Ground state of a quantum tree with five Dirichlet ends

The wires are AB, BC, BD, BE, EF, EG, GH, GI, HJ, IK, JL, HO, IO, JO, LO, LO of length 1. On each, the Hamiltonian is −d²/dx². At an end marked O, ψ = 0. At the vertices A to L, ψ is continuous and its outgoing slopes add up to zero. Bound the lowest level λ₁.

Bounds are rounded outwards (lower ones down, upper ones up), and the tabulated energies are rounded up. Gaps come from the printed bounds.

The total length is 16, and cutting AB, BC, BD, BE, EF, EG or IK would isolate a part from O, so rearrangement onto an interval with one free end gives λ₁ ≥ π²/1024 ≥ 0.00963.

The torsion function w solves −w″ = 1. Its vertex values, named after the vertices, obey Σ(own − neighbour's)/ℓ = Σℓ/2, summed over a vertex's wires, of lengths ℓ:

2A − 2B = 1
−A + 4B − C − D − E = 2
−2B + 2C = 1
−2B + 2D = 1
−2B + 6E − 2F − 2G = 3
−2E + 2F = 1
−2E + 6G − 2H − 2I = 3
−2G + 6H − 2J = 3
−2G + 6I − 2K = 3
−2H + 6J − 2L = 3
−2I + 2K = 1
−2J + 6L = 3

So (A, B, C, D, E, F, G, H, I, J, K, L) = (1637, 1590, 1637, 1637, 1261, 1308, 744, 364, 466, 207, 513, 116)/94.

wire | ℓ | w, with x from the first end | maximum | ∫w | ∫w²
AB | 1 | 1637/94 − x²/2 | 17.415 at A | 17.25 | 297.52
BC | 1 | 795/47 + x − x²/2 | 17.415 at C | 17.25 | 297.52
BD | 1 | 795/47 + x − x²/2 | 17.415 at D | 17.25 | 297.52
BE | 1 | 795/47 − 3x − x²/2 | 795/47 at B | 15.25 | 233.53
EF | 1 | 1261/94 + x − x²/2 | 654/47 at F | 13.75 | 189.04
EG | 1 | 1261/94 − 5x − x²/2 | 13.41 at E | 10.75 | 118.05
GH | 1 | 372/47 − 333x/94 − x²/2 | 372/47 at G | 5.98 | 37.09
GI | 1 | 372/47 − 231x/94 − x²/2 | 372/47 at G | 6.52 | 43.23
HJ | 1 | 182/47 − 55x/47 − x²/2 | 182/47 at H | 3.12 | 9.97
IK | 1 | 233/47 + x − x²/2 | 5.457 at K | 5.29 | 28.01
JL | 1 | 207/94 − 22x/47 − x²/2 | 2.202 at J | 1.80 | 3.32
HO | 1 | 182/47 − 317x/94 − x²/2 | 182/47 at H | 2.02 | 5.33
IO | 1 | 233/47 − 419x/94 − x²/2 | 233/47 at I | 2.56 | 8.61
JO | 1 | 207/94 − 80x/47 − x²/2 | 2.202 at J | 1.18 | 1.81
LO | 1 | 58/47 − 69x/94 − x²/2 | 58/47 at L | 0.70 | 0.62
LO | 1 | 58/47 − 69x/94 − x²/2 | 58/47 at L | 0.70 | 0.62

For a positive function, the least value of −w″/w is a lower bound (Barta), so λ₁ ≥ 1/max w ≥ 0.05742. As a trial state, w gives λ₁ ≤ ∫w/∫w² ≈ 121.37/1571.8, at most 0.07722.

A bound on λ₂ comes from the trace of the Green function. Between vertices it is the inverse R of the conductance matrix, and 47R has the lower triangle

A: 183
B: 136 136
C: 136 136 183
D: 136 136 136 183
E: 89 89 89 89 89
F: 89 89 89 89 89 136
G: 42 42 42 42 42 42 42
H: 16 16 16 16 16 16 16 24
I: 21 21 21 21 21 21 21 8 34
J: 6 6 6 6 6 6 6 9 3 21
K: 21 21 21 21 21 21 21 8 34 3 81
L: 2 2 2 2 2 2 2 3 1 7 1 18

Setting ψ = 0 at all vertices lowers no level, and reduces Σ1/λₙ by T = Σℓ(Rᵤᵤ + Rᵤᵥ + Rᵥᵥ)/3 = (455 + 455 + 455 + 314 + 314 + 173 + 82 + 97 + 54 + 149 + 46 + 24 + 34 + 21 + 18 + 18)/141 = 903/47. It leaves the lowest levels π² and π². So 1/λ₁ ≤ T + 1/π², or λ₁ ≥ 0.05177, and 1/λ₂ ≤ T + 2/π² − 1/0.07722, or λ₂ ≥ 0.154.

With more digits, the energy of w is 121.365/1571.81 ≈ 0.077214, and its variance is 16/1571.81 − 0.077214² ≈ 0.004217. Temple's bound is 0.077214 − 0.004217/(0.154 − 0.077214), so λ₁ ≥ 0.02229, no better than Barta's 0.05742. Each further step solves −v″ = w and replaces w by v. The table gives its energy and variance, and Temple's bound both with λ₂ ≥ 0.154 and with λ₂ ≥ 0.529, which an exact count of levels proves.

step | upper | variance | lower, with 0.154 | with 0.529 | smaller gap/upper | time so far
1 | 0.077214 | 0.004217 | 0.02229 | 0.06787 | 12% | <1 ms
2 | 0.072329 | 3.54×10⁻⁵ | 0.071895 | 0.072251 | 0.11% | 3 ms
3 | 0.07226082 | 5.6×10⁻⁷ | 0.0722539 | 0.0722595 | 0.0018% | 5 ms
4 | 0.072259633 | 1.014×10⁻⁸ | 0.072259508 | 0.072259610 | 3.2×10⁻⁵% | 7 ms